Glauber dynamics of a lattice gas on the honeycomb bilayer

Every site of the honeycomb bilayer (each site has 3 in-plane bonds and 1 interlayer bond) has a particle (●) or none (○). A configuration's weight has a factor 1/3 per in-plane bond with both ends occupied, 0 per interlayer bond with both ends occupied and 1/3 per particle. At rate 1 each site is redrawn given the rest. Bound the generator's least nonzero decay rate Δ, for all large periodic systems whose sides are multiples of 6 cells.

All bounds and ranges are rounded outwards (lower limits down, upper ones up). The percentage width comes from the printed bounds.

Dobrushin's bound. A one-site difference between two coupled copies heals at rate 1. It spreads to a neighbour no faster than its influence, the total variation by which it changes that neighbour's law. So Δ ≥ 1 − Σ influence. Throughout, outside neighbours are treated as independent, even if shared or adjacent, which only adds cases. A site's law, as one neighbour (the partner) changes, with one row for each value of its odds:
other neighbours | odds ●:○ without the partner | P(●) if the partner is ●, ○ | influence
in-plane bond:
in-plane ●●, interlayer ● | 0:1 | 0, 0 | 0
in-plane ●●, interlayer ○ | 1:27 | 1/82, 1/28 | 27/1148
in-plane ●○, interlayer ○ | 1:9 | 1/28, 1/10 | 9/140
in-plane ○○, interlayer ○ | 1:3 | 1/10, 1/4 | 3/20
interlayer bond:
in-plane ●●● | 1:81 | 0, 1/82 | 1/82
in-plane ●●○ | 1:27 | 0, 1/28 | 1/28
in-plane ●○○ | 1:9 | 0, 1/10 | 1/10
in-plane ○○○ | 1:3 | 0, 1/4 | 1/4
Here 1 − (3·0.15 + 1·1/4) gives Δ ≥ 3/10.

Pairs. Minus the generator is a sum H of projectors hₓ = 1 − (conditional average over site x), which commute unless adjacent, so H² ≥ H + Σ{h,h′} over bonds. Also {h,h′} ≥ −c(h + h′), with c the two sites' maximal correlation given the rest. The largest distinct values:
bond | their odds without each other | joint weights | c²
in-plane | 1:3, 1:3 | [[1,9], [9,27]] | 54²/(10·36·10·36) = 9/400
interlayer | 1:3, 1:3 | [[0,1], [1,3]] | 1²/(1·4·1·4) = 1/16
So the largest c on each bond equals the largest influence, and this gains nothing on Dobrushin.

The coefficient of h may depend on the other sites, which h leaves alone. An exact check shows {h,h′} + ah + a′h′ ≥ 0 with these a, listed by the site's odds without its partner, for partner ●, ○ (a dash where h vanishes):
in-plane bond: 1:27 → 0.2, 0.03; 1:9 → 0.28, 0.06; 1:3 → 0.4, 0.12
interlayer bond: 1:81 → –, 0.02; 1:27 → –, 0.04; 1:9 → –, 0.11; 1:3 → –, 0.26
Over its bonds, a site's a add up to 3·0.2 + 0.02 = 0.62 amid in-plane ●●●, interlayer ○; 0.03 + 2·0.28 + 0.04 = 0.63 amid in-plane ●●○, interlayer ○; 2·0.06 + 0.4 + 0.11 = 0.63 amid in-plane ●○○, interlayer ○; 3·0.12 + 0.26 = 0.62 amid in-plane ○○○, interlayer ○. The largest possible sum is 0.63, so Δ ≥ 0.37.

Clusters. A semidefinite program shares the products in H² among the bonds and the connected sets of k sites, so that each set's Σb{h,h′} + Σah is ≥ 0 for every boundary. Then Δ ≥ 1 − Σa, summed over the sets that contain a site.
k | shapes | boundary cases | Δ ≥ (each a constant) | Δ ≥ (each a depends on the neighbours) | unknowns in the latter | seconds
2 | 2 | 19 | 0.299 | 0.396 | 10 | 0.02
3 | 2 | 96 | 0.367 | 0.438 | 43 | 0.1
4 | 6 | 464 | 0.418 | 0.472 | 115 | 2
Without the positive products of non-neighbours, k = 4 gives 0.415.

Upper bound. Δ ≤ ⟨H²⟩/⟨H⟩ for any test function. Take Σεₓuₓ, with u = 1, 0 on ●, ○ and ε alternating in sign. With dₓ = hₓuₓ, the ratio is 1 + 2Σ_bonds Re(ε*ε′)⟨dd′⟩/Σ_sites |ε|²⟨d²⟩. Each average lies between its extremes over all boundary conditions of a surrounding patch:
patch | ⟨d²⟩ | ⟨dd′⟩ in-plane | ⟨dd′⟩ interlayer | Δ ≤
8 sites (0.02 s) | 0.102 to 0.158 | 0.0094 to 0.0236 | 0.019 to 0.034 | 0.702
10 sites (0.02 s) | 0.102 to 0.148 | 0.0095 to 0.0201 | 0.019 to 0.0324 | 0.680
14 sites (0.04 s) | 0.102 to 0.13 | 0.0096 to 0.0162 | 0.0192 to 0.028 | 0.631
20 sites (0.6 s) | 0.115 to 0.13 | 0.0096 to 0.0132 | 0.0194 to 0.0217 | 0.630
Per cell, the last is 1 + (−12·0.0096 − 4·0.0194)/(4·0.13). So 0.472 ≤ Δ ≤ 0.630, a width of 25% of the upper bound.